Stability against breakup of a biexciton with hole mass 1.5 and electron mass 1

Four point charges move in continuous three-dimensional space, with H = Σ pᵢ²/2mᵢ + Σᵢ<ⱼ qᵢqⱼ/rᵢⱼ and ħ = 1. Particles 1 to 4 have charges +1, +1, −1, −1 and masses 1.5, 1.5, 1, 1. E is the bottom of the spectrum, at zero total momentum, with identical particles symmetric in space. Labels such as 13 name groups of particles. Is there a bound state, and by how much?

All bounds are rounded outwards (lower ones down, upper ones up), with T and the required −V rounded up. Percentages come from the printed numbers and, except the first trial function's, are rounded down.

By the HVZ theorem the continuum starts at the lowest breakup into two fragments. A trial energy proves binding only against lower bounds on those. A fragment with no attraction counts as 0, and a pair with attraction −g/r and ν = 1/mᵢ + 1/mⱼ has −g²/(2ν). Triples are bounded below by a verified local energy (Barta) or by their pairs. Upper bounds come from Gaussians or from their own breakups. Rounded outwards:
13, 14, 23, 24: g = 1, ν = 5/3, energy −0.3
123, 124: [−0.31745, −0.31588], at least 5.2% below its pair 13
134, 234: [−0.31559, −0.31367], at least 4.5% below its pair 13

The breakups, up to symmetry, are:
fragments | their charges | energy
13 + 24 | 0, 0 | −0.6
123 + 4 | +1, −1 | [−0.31745, −0.31588]
134 + 2 | −1, +1 | [−0.31559, −0.31367]
12 + 34 | +2, −2 | 0
The lowest is 13 + 24.

A first trial function is exp(−Σ aᵢⱼrᵢⱼ²), with a₁₃ = a₁₄ = a₂₃ = a₂₄ = 0.044 and the rest zero. Its kinetic energy is (3/2)Σaν ≈ (3/2)(4 × 0.044 × 5/3) ≈ 0.440. Each ⟨1/r⟩ is √(8/(πΩ)), where Ω is the pair's resistance in a network of conductances aᵢⱼ: Ω₁₂ = 22.73, Ω₁₃ = Ω₁₄ = Ω₂₃ = Ω₂₄ = 17.05, Ω₃₄ = 22.73. The potential energy is 0.3347 − 4 × 0.3865 + 0.3347 ≈ −0.877. The total, about −0.437, is 27% short of −0.60000.

Sums of such Gaussians, symmetrized and with every aᵢⱼ locally optimized as a random search adds terms, under a growing cap on their widths, give in ball arithmetic the upper bounds U. Margins are relative, and rounded down.
Gaussians | U | margin below −0.60000 | seconds
1 | −0.548 | −8.67% | 0.04
3 | −0.599 | −0.167% | 0.1
8 | −0.615 | 2.50% | 0.3
20 | −0.61963 | 3.27% | 0.9
60 | −0.62024 | 3.37% | 2.3
200 | −0.62027 | 3.37% | 13

U first passes −0.60000 with eight Gaussians. The system is bound, by at least 0.0202. A separate comparison with the clamped-nuclei curve of H₂ gives E ≥ −0.6841, so the binding energy is at most 0.0841.

In the last trial state (⟨1/r⟩ is rounded so as to raise the energy, and ⟨r⟩ is uncertified):
pairs | qᵢqⱼ | ⟨1/r⟩ | ⟨r⟩ | ⟨r⟩ of the pair alone
12 | +1 | 0.27106 | 4.85 | –
13, 14, 23, 24 | −1 | 0.44414 | 3.70 | 2.50
34 | +1 | 0.26498 | 5.03 | –
Its potential energy is thus V ≤ −1.2405, and its kinetic energy is found to be T ≤ 0.19002/m₁ + 0.19002/m₂ + 0.18346/m₃ + 0.18346/m₄. For other masses the same state, best dilated, gives E ≤ −V²/(4T). That proves binding if it's below each breakup whose fragments don't have opposite charges, since a 1/r tail binds any that do. For example:
change | T | E ≤ | those breakups ≥ | verdict
m₁ × 0.8 | 0.65195 | −0.5900 | −0.5728 (13 + 24) | bound
m₁ × 1.25 | 0.59495 | −0.6466 | −0.6261 (13 + 24) | bound
m₃ × 0.8 | 0.66615 | −0.5775 | −0.5609 (13 + 24) | bound
m₃ × 1.25 | 0.58359 | −0.6592 | −0.6410 (13 + 24) | bound
m₁ and m₂ × 0.8 | 0.68362 | −0.5627 | −0.5455 (13 + 24) | bound
m₁ and m₂ × 1.25 | 0.56961 | −0.6753 | −0.6522 (13 + 24) | bound
m₃ and m₄ × 0.8 | 0.71201 | −0.5403 | −0.5218 (13 + 24) | bound
m₃ and m₄ × 1.25 | 0.54690 | −0.7034 | −0.6819 (13 + 24) | bound
At the original masses it's enough that −V ≥ 1.2202 > √(4 × 0.62028 × 0.60000). The repulsions add up to at most 0.5361 and can only raise thresholds, so they could all be 3.7% stronger.

Suppose that only one level of the trial state's symmetry lay below ρ = −0.60000, which isn't proved. With the state's variance of 0.00304 and ρ − U ≥ 0.0202, Temple's inequality would give E ≥ −0.62027440 − 0.00304/0.0202 ≥ −0.771, no better than −0.6841. A further calculation, which weights the residual by the inverse kinetic energy (Lehmann and Goerisch), would give −0.6203318. Without the hypothesis, this shows only that some level lies between that value and ρ.